Density-matrix bounds for FCS as F–C–S bends, (7e, 5o)

The model geometry is Cs, with these bond lengths in Å: C–F 1.29; C–S 1.58. Angle: S–C–F 132°. From there the angle F–C–S is set to θ = 90°, 105°, 120°, 135°, 150°, 165° and 180°. At each point H is the Coulomb Hamiltonian of 7 electrons in the 5 natural orbitals of a ²A′ CASSCF/def2-SVP solution, with 12 inner orbitals (11 a′, 1 a″) kept full. This finite model is defined by its integrals in double precision, and its lower bounds say nothing about the continuum.

Orbitals at 135° (Cs labels; main atomic weights):
1 (a″): F 2pπ
2 (a′): in-plane π(C–S); S 3p 72%, C 2p 16%
3 (a″): π(C–S); S 3p 65%, C 2p 33%
4 (a′): in-plane π*(C–F, C–S); C 2p 52%, C 2s 21%
5 (a″): π*(C–S); C 2p 61%, S 3p 34%

E(θ) is H's lowest doublet eigenvalue, in millihartree (mEh) from −534.502 hartree. The correlation energy will mean its depth below Φ, the high-spin determinant of these orbitals with most weight in that state. How do the lower bounds hold up along this path, and what do they prove about its shape?

Energy bounds are rounded outwards (lower ones down, upper ones up). The gaps and percentages that follow come from the printed numbers, and are rounded up where marked ≤.

⟨H⟩ is linear in the one- and two-electron density matrices (the moments), so its minimum under conditions that every state obeys is a lower bound, here certified in interval arithmetic. The minimizing moments are called the optimum. With annihilators a, occupations n = a†a and their total N, ⟨B†B⟩ ≥ 0 for any linear combination B of monomials aa (D), a†a† (Q) or a†a (G). For aaa (T1) or a†aa (T2), the three-electron terms cancel in ⟨B†B + BB†⟩ ≥ 0. With S_z = S = 1/2, the sum rules are ⟨X(N↑ − 4)⟩ = ⟨X(N↓ − 3)⟩ = ⟨XS₊⟩ = 0 for X = 1 or a†a.

Full CI gives the trial state Ψ (²A′), which is numerically exact, so the gaps below are the lower bounds' own slack.
θ | natural occupations | weight of Φ | correlation energy | E ≤
90° | 2.00 1.98 1.95 1.01 0.06 | 0.96 | 22.4 | 52.241
105° | 2.00 1.95 1.89 1.04 0.12 | 0.91 | 47.6 | −5.126
120° | 2.00 1.97 1.90 1.03 0.11 | 0.93 | 42.6 | −35.360
135° | 2.00 1.97 1.91 1.02 0.10 | 0.93 | 39.6 | −39.820
150° | 2.00 1.98 1.91 1.02 0.09 | 0.94 | 37.6 | −26.939
165° | 2.00 1.98 1.92 1.02 0.09 | 0.95 | 36.2 | −3.649
180° | 2.00 1.98 1.92 1.02 0.08 | 0.95 | 35.9 | 12.682

Lower bounds, with each gap as a share of the correlation energy:
θ | DQ | DQG | DQG+T1 | DQG+T1+T2
90° | 22.3 (134%) | 51.641 (2.7%) | 52.236 (0.022%) | 52.240 (≤ 0.0045%)
105° | −51.5 (97%) | −5.727 (1.3%) | −5.146 (0.042%) | −5.127 (≤ 0.0022%)
120° | −73.7 (90%) | −35.771 (0.96%) | −35.376 (0.038%) | −35.361 (≤ 0.0024%)
135° | −74.4 (87%) | −40.177 (0.90%) | −39.836 (0.040%) | −39.821 (≤ 0.0026%)
150° | −60.1 (88%) | −27.292 (0.94%) | −26.956 (0.045%) | −26.940 (≤ 0.0027%)
165° | −38.3 (96%) | −4.043 (1.1%) | −3.708 (0.16%) | −3.650 (≤ 0.0028%)
180° | −25.9 (107%) | 12.207 (1.3%) | 12.507 (0.49%) | 12.681 (≤ 0.0028%)
mean seconds | 0.03 | 0.06 | 0.1 | 0.4

Next is the DQG optimum, uncertified. An eigenvalue is the least value of a condition's mean square over B with coefficients of norm 1 (– if above −10⁻⁵).
θ | DQG gap | largest difference from Ψ's occupations | T1 eigenvalue | T2 eigenvalue | gap closed by T1
90° | 0.600 | 0.010 | −0.0046 | −0.0073 | 99.2%
105° | 0.601 | 0.0019 | −0.0025 | −0.0030 | 97%
120° | 0.411 | 0.0014 | −0.0016 | −0.0019 | 96%
135° | 0.357 | 0.0011 | −0.0013 | −0.0016 | 96%
150° | 0.353 | 0.0011 | −0.0012 | −0.0015 | 95%
165° | 0.394 | 0.0014 | −0.0012 | −0.0015 | 85%
180° | 0.475 | 0.0019 | −0.0014 | −0.0016 | 63%

At 90°, Ψ has the leading weights |22210⟩ 0.965, |22012⟩ 0.021, |21121⟩ 0.0087 (digits are occupations of that point's natural orbitals, in order). The DQG optimum violates T2, for example on orbitals 2 [π(C–S)], 3 [on C] and 5 [π*(C–F, C–S)]. Take B₁ = a†₅↓a₃↓a₂↑ and B₂ = a†₂↓a₅↑a₃↓ (braces are anticommutators).
rounded mean of | Ψ | DQG
{B₁†, B₁} = n₂↑n₃↓(1−n₅↓) + (1−n₂↑)(1−n₃↓)n₅↓ = n₅↓ + n₂↑n₃↓ − n₂↑n₅↓ − n₃↓n₅↓ | 0.9660 | 0.9646
{B₂†, B₂} = (1−n₂↓)n₃↓n₅↑ + n₂↓(1−n₃↓)(1−n₅↑) | 0.0052 | 0.0015
{B₁†, B₂} = [n₃↓ + (1−n₃↓)]a†₂↑a†₂↓a₅↓a₅↑ = a†₂↑a†₂↓a₅↓a₅↑ | −0.0607 | −0.0668
In the last column the cross term's size exceeds the Cauchy–Schwarz limit √(0.9646×0.0015) = 0.0380. For B = B₁ + 10B₂, ⟨B†B + BB†⟩ = 0.9646 + 100×0.0015 − 20×0.0668 = −0.2214, against 0.2720 in Ψ. Alone, this 2×2 block, the better of two tried, gives E ≥ 51.701, closing 10% of the gap.

At 105°, where the DQG gap is largest in mEh, Ψ has the leading weights |22210⟩ 0.912, |21121⟩ 0.039, |22012⟩ 0.026. The DQG optimum violates T2, for example on orbitals 2 [in-plane π(C–S)], 3 [π(C–S)], 4 [in-plane π*(C–S)] and 5 [π*(C–S)]. Take B₁ = a†₃↑a₅↓a₄↓, B₂ = a†₃↑a₄↓a₃↓ and B₃ = a†₃↑a₃↓a₂↓.
rounded mean of | Ψ | DQG
{B₁†, B₁} = (1−n₃↑)n₄↓n₅↓ + n₃↑(1−n₄↓)(1−n₅↓) = n₃↑ − n₃↑n₄↓ − n₃↑n₅↓ + n₄↓n₅↓ | 0.9167 | 0.9146
{B₂†, B₂} = (1−n₃↑)n₃↓n₄↓ + n₃↑(1−n₃↓)(1−n₄↓) | 0.0262 | 0.0277
{B₃†, B₃} = n₂↓(1−n₃↑)n₃↓ + (1−n₂↓)n₃↑(1−n₃↓) | 0.0139 | 0.0142
{B₁†, B₂} = −[(1−n₃↑)n₄↓ − n₃↑(1−n₄↓)]a†₅↓a₃↓ = (n₃↑ − n₄↓)a†₅↓a₃↓ | −0.0171 | −0.0174
{B₁†, B₃} = [(1−n₃↑) + n₃↑]a†₄↓a†₅↓a₃↓a₂↓ = a†₄↓a†₅↓a₃↓a₂↓ | 0.0932 | 0.1020
{B₂†, B₃} = −[(1−n₃↑)n₃↓ − n₃↑(1−n₃↓)]a†₄↓a₂↓ = (n₃↑ − n₃↓)a†₄↓a₂↓ | −0.0124 | −0.0132
For B = B₁ − 3B₂ − 8B₃, the last column gives ⟨B†B + BB†⟩ = 0.9146 + 9×0.0277 + 64×0.0142 + 6×0.0174 − 16×0.1020 − 48×0.0132 = −0.0885, against 0.0583 in Ψ. Alone, this 3×3 block gives E ≥ −5.635, closing 15% of the gap.

That optimum also violates T1, for example on orbitals 2 [in-plane π(C–S)], 3 [π(C–S)], 4 [in-plane π*(C–S)] and 5 [π*(C–S)]. Take B₁ = a₃↓a₃↑a₂↓, B₂ = a₅↓a₃↑a₂↓ and B₃ = a₅↓a₄↓a₃↑.
rounded mean of | Ψ | DQG
{B₁†, B₁} = n₂↓n₃↑n₃↓ + (1−n₂↓)(1−n₃↑)(1−n₃↓) = 1 − n₂↓ − n₃↑ − n₃↓ + n₂↓n₃↑ + n₂↓n₃↓ + n₃↑n₃↓ | 0.9170 | 0.9146
{B₂†, B₂} = n₂↓n₃↑n₅↓ + (1−n₂↓)(1−n₃↑)(1−n₅↓) | 0.0265 | 0.0279
{B₃†, B₃} = n₃↑n₄↓n₅↓ + (1−n₃↑)(1−n₄↓)(1−n₅↓) | 0.0139 | 0.0145
{B₁†, B₂} = [n₂↓n₃↑ − (1−n₂↓)(1−n₃↑)]a†₃↓a₅↓ = −(1 − n₂↓ − n₃↑)a†₃↓a₅↓ | −0.0171 | −0.0174
{B₁†, B₃} = −[n₃↑ + (1−n₃↑)]a†₂↓a†₃↓a₅↓a₄↓ = −a†₂↓a†₃↓a₅↓a₄↓ | −0.0932 | −0.1020
{B₂†, B₃} = −[n₃↑n₅↓ − (1−n₃↑)(1−n₅↓)]a†₂↓a₄↓ = (1 − n₃↑ − n₅↓)a†₂↓a₄↓ | 0.0124 | 0.0132
For B = B₁ − 3B₂ + 8B₃, the last column gives ⟨B†B + BB†⟩ = 0.9146 + 9×0.0279 + 64×0.0145 + 6×0.0174 − 16×0.1020 − 48×0.0132 = −0.0675, against 0.0613 in Ψ. Alone, this 3×3 block gives E ≥ −5.662, closing 11% of the gap.

At 135°, Ψ has the leading weights |22210⟩ 0.934, |22012⟩ 0.029, |21121⟩ 0.020. The DQG optimum violates T2, for example on orbitals 2 [in-plane π(C–S)], 3 [π(C–S)], 4 [in-plane π*(C–F, C–S)] and 5 [π*(C–S)]. Take B₁ = a†₃↑a₅↓a₄↓, B₂ = a†₅↑a₅↓a₂↓ and B₃ = a†₃↑a₃↓a₂↓.
rounded mean of | Ψ | DQG
{B₁†, B₁} = (1−n₃↑)n₄↓n₅↓ + n₃↑(1−n₄↓)(1−n₅↓) = n₃↑ − n₃↑n₄↓ − n₃↑n₅↓ + n₄↓n₅↓ | 0.9363 | 0.9355
{B₂†, B₂} = n₂↓(1−n₅↑)n₅↓ + (1−n₂↓)n₅↑(1−n₅↓) | 0.0141 | 0.0148
{B₃†, B₃} = n₂↓(1−n₃↑)n₃↓ + (1−n₂↓)n₃↑(1−n₃↓) | 0.0083 | 0.0084
{B₁†, B₂} = −[n₅↓ + (1−n₅↓)]a†₄↓a†₅↑a₃↑a₂↓ = −a†₄↓a†₅↑a₃↑a₂↓ | 0.1116 | 0.1153
{B₁†, B₃} = [(1−n₃↑) + n₃↑]a†₄↓a†₅↓a₃↓a₂↓ = a†₄↓a†₅↓a₃↓a₂↓ | −0.0711 | −0.0768
{B₂†, B₃} = [n₂↓ + (1−n₂↓)]a†₃↑a†₅↓a₅↑a₃↓ = a†₃↑a†₅↓a₅↑a₃↓ | −0.0069 | −0.0073
For B = B₁ − 5B₂ + 4B₃, the last column gives ⟨B†B + BB†⟩ = 0.9355 + 25×0.0148 + 16×0.0084 − 10×0.1153 − 8×0.0768 + 40×0.0073 = −0.0355, against 0.0128 in Ψ. Alone, this 3×3 block gives E ≥ −40.011, closing 46% of the gap.

That optimum also violates T1, for example on orbitals 2 [in-plane π(C–S)], 3 [π(C–S)], 4 [in-plane π*(C–F, C–S)] and 5 [π*(C–S)]. Take B₁ = a₃↓a₃↑a₂↓, B₂ = a₅↑a₄↓a₃↓ and B₃ = a₅↓a₄↓a₃↑.
rounded mean of | Ψ | DQG
{B₁†, B₁} = n₂↓n₃↑n₃↓ + (1−n₂↓)(1−n₃↑)(1−n₃↓) = 1 − n₂↓ − n₃↑ − n₃↓ + n₂↓n₃↑ + n₂↓n₃↓ + n₃↑n₃↓ | 0.9366 | 0.9356
{B₂†, B₂} = n₃↓n₄↓n₅↑ + (1−n₃↓)(1−n₄↓)(1−n₅↑) | 0.0142 | 0.0149
{B₃†, B₃} = n₃↑n₄↓n₅↓ + (1−n₃↑)(1−n₄↓)(1−n₅↓) | 0.0083 | 0.0087
{B₁†, B₂} = [n₃↓ + (1−n₃↓)]a†₂↓a†₃↑a₅↑a₄↓ = a†₂↓a†₃↑a₅↑a₄↓ | −0.1116 | −0.1153
{B₁†, B₃} = −[n₃↑ + (1−n₃↑)]a†₂↓a†₃↓a₅↓a₄↓ = −a†₂↓a†₃↓a₅↓a₄↓ | 0.0711 | 0.0768
{B₂†, B₃} = [n₄↓ + (1−n₄↓)]a†₃↓a†₅↑a₅↓a₃↑ = a†₃↓a†₅↑a₅↓a₃↑ | −0.0069 | −0.0073
For B = B₁ + 6B₂ − 4B₃, the last column gives ⟨B†B + BB†⟩ = 0.9356 + 36×0.0149 + 16×0.0087 − 12×0.1153 − 8×0.0768 + 48×0.0073 = −0.0364, against 0.0038 in Ψ. Alone, this 3×3 block gives E ≥ −40.057, closing 34% of the gap.

One point's lower bound and another's upper bound enclose E(180°) − E(135°), which the trial energies put at 52.502.
conditions | at least | at most | width over that
DQG | 12.207 − (−39.820) = 52.027 | 12.682 − (−40.177) = 52.859 | 1.6%
DQG+T1 | 12.507 − (−39.820) = 52.327 | 12.682 − (−39.836) = 52.518 | 0.36%
DQG+T1+T2 | 12.681 − (−39.820) = 52.501 | 12.682 − (−39.821) = 52.503 | 0.0038%
DQG proves that 135° is the lowest of these points in this orbital space, whereas DQ cannot rule out 105°, 120° or 150°.